Casimir bounds for a Heisenberg magnet on an infinite decorated chain of four sites per cell

Site i has spin sᵢ and spin vector Sᵢ (ħ = 1). H is the sum of h over all shifts of the site numbers by multiples of 4. Enclose the ground-state energy per cell, e₀, for
  (a) h = 2S₁·S₂ + 3S₁·S₃ + 4S₂·S₇ + 4S₃·S₄ + 3S₃·S₈ + 3S₄·S₈, with spin 1/2 on sites 1 and 3; 5/2 on sites 2 and 4
  (b) h = 5S₁·S₂ + 2S₁·S₃ + 2S₂·S₇ + S₃·S₄ + 2S₃·S₈ + S₄·S₈, with all spins 1/2

(a) Giving each term its own lowest eigenvalue, e₀ ≥ −205/4. Larger blocks can do better, and the addition of angular momenta solves some of them. Translates of a term count as the same term.

If the spins of two groups of sites add up to p ≥ q, the scalar product of their spin vectors is at least −q(p + 1). Allowing stars (a site with some of its neighbours), write h as the sum of the left sides in
  (1/2)S₁·(S₂ + S₃) ≥ −(1/2)·(1/2)·4 = −1
  (3/2)S₂·(S₁ + S₇) ≥ −(3/2)·1·(7/2) = −21/4
  S₇·(S₂ + S₅ + S₈) ≥ −(1/2)·(13/2) = −13/4
  (3/2)S₇·(S₂ + S₅ + S₈ + S₁₂) ≥ −(3/2)·(1/2)·9 = −27/4
  (3/2)S₈·(S₃ + S₄ + S₇ + S₁₂) ≥ −(3/2)·(5/2)·7 = −105/4
The shared terms add up: 1/2 + 3/2 = 2 for S₁·S₂; 1/2 + 1 + 3/2 = 3 for S₁·S₃; 3/2 + 1 + 3/2 = 4 for S₂·S₇; 1 + 3/2 + 3/2 = 4 for S₃·S₄; 3/2 + 3/2 = 3 for S₃·S₈; (3/2)·2 = 3 for S₄·S₈. So e₀ ≥ −85/2 = −42.5.

Over all pairs of a group with total spin S, Σ Sᵢ·Sⱼ = [S(S+1) − Σ sᵢ(sᵢ+1)]/2. Allowing fully connected groups, write h as the sum of the left sides in
  (1/2)S₁·(S₂ + S₃) ≥ −1
  (3/2)S₂·(S₁ + S₇) ≥ −21/4
  (3/2)S₇·(S₂ + S₅) ≥ −(3/2)·(1/2)·4 = −3
  S₇·(S₂ + S₅ + S₈) ≥ −13/4
  3[S₃·S₄ + S₃·S₈ + S₄·S₈] ≥ 3(3/4 − 3/4 − 2·(35/4))/2 = −105/4
Here 1/2 + 3/2 = 2 for S₁·S₂; 1/2 + 3/2 + 1 = 3 for S₁·S₃; 3/2 + 3/2 + 1 = 4 for S₂·S₇; 1 + 3 = 4 for S₃·S₄. So e₀ ≥ −155/4 = −38.75.

For an upper bound, take the state, repeated every eight sites, with
  S₂ and S₁ + S₇ (spin 1) coupled to spin 3/2 up, with scalar product −7/2 and ⟨S₁ᶻ⟩ = ⟨S₇ᶻ⟩ = −3/10, ⟨S₂ᶻ⟩ = 21/10
  S₆ and S₅ + S₁₁ (spin 1) coupled to spin 3/2 down, with scalar product −7/2 and ⟨S₅ᶻ⟩ = ⟨S₁₁ᶻ⟩ = 3/10, ⟨S₆ᶻ⟩ = −21/10
  S₄ᶻ = −5/2, S₈ᶻ = 5/2
In a group of sites at its largest spin p, Sᵢ acts as sᵢ/p times the group's spin, and an inner bond gives sᵢsⱼ. The moments follow from a rule: if spins p and q are coupled to total spin S with Sᶻ = S, the first has the mean z component [S(S+1) + p(p+1) − q(q+1)]/(2S + 2). A bond between separate factors of the state gives ⟨Sᵢᶻ⟩⟨Sⱼᶻ⟩. Two cells give e₀ ≤ [2·(−7/4) + 3·(−3/10)·(3/10) + 4·(−7/4) + 4·(3/10)·(−5/2) + 3·(3/10)·(5/2) + 3·(−5/2)·(5/2) + 2·(−7/4) + 3·(3/10)·(−3/10) + 4·(−7/4) + 4·(−3/10)·(5/2) + 3·(−3/10)·(−5/2) + 3·(5/2)·(−5/2)]/2 = −30.27.

Hence −38.75 ≤ e₀ ≤ −30.27, a gap of 28% of the trial energy's depth below the spectrum's mean (at 0).

(b) Term by term, e₀ ≥ −39/4.

Allowing stars, write h as the sum of the left sides in
  4S₁·S₂ ≥ −4·(1/2)·(3/2) = −3
  (1/2)S₁·(S₂ + S₃) ≥ −(1/2)·(1/2)·2 = −1/2
  (1/2)S₂·(S₁ + S₇) ≥ −1/2
  (1/2)S₇·(S₂ + S₅ + S₁₂) ≥ −(1/2)·(1/2)·(5/2) = −5/8
  S₇·(S₂ + S₅ + S₈ + S₁₂) ≥ −(1/2)·3 = −3/2
  (1/2)S₈·(S₃ + S₄ + S₁₂) ≥ −5/8
Here 4 + 1/2 + 1/2 = 5 for S₁·S₂; 1/2 + 1/2 + 1 = 2 for S₁·S₃, S₂·S₇; 1/2 + 1 + 1/2 = 2 for S₃·S₈; (1/2)·2 = 1 for S₄·S₈. So e₀ ≥ −27/4 = −6.75.

Allowing fully connected groups, write h as the sum of the left sides in
  3S₁·S₂ ≥ −3·(1/2)·(3/2) = −9/4
  S₁·(S₂ + S₃) ≥ −(1/2)·2 = −1
  S₂·(S₁ + S₇) ≥ −1
  S₇·(S₂ + S₅ + S₁₂) ≥ −(1/2)·(5/2) = −5/4
  S₃·S₄ + S₃·S₈ + S₄·S₈ ≥ (3/4 − 3·(3/4))/2 = −3/4
Here 3 + 1 + 1 = 5 for S₁·S₂; 1 + 1 = 2 for S₁·S₃, S₂·S₇, S₃·S₈. So e₀ ≥ −25/4 = −6.25.

For an upper bound, take the state, repeated every four sites, with
  the singlets S₁·S₂ = S₃·S₈ = −3/4
This gives ⟨h⟩ = 5·(−3/4) + 2·(−3/4) = −21/4 = −5.25.

Hence −6.25 ≤ e₀ ≤ −5.25, a gap of 19% of the trial energy's depth below the spectrum's mean (at 0). A ring of 12 sites gives −5.514 (uncertified).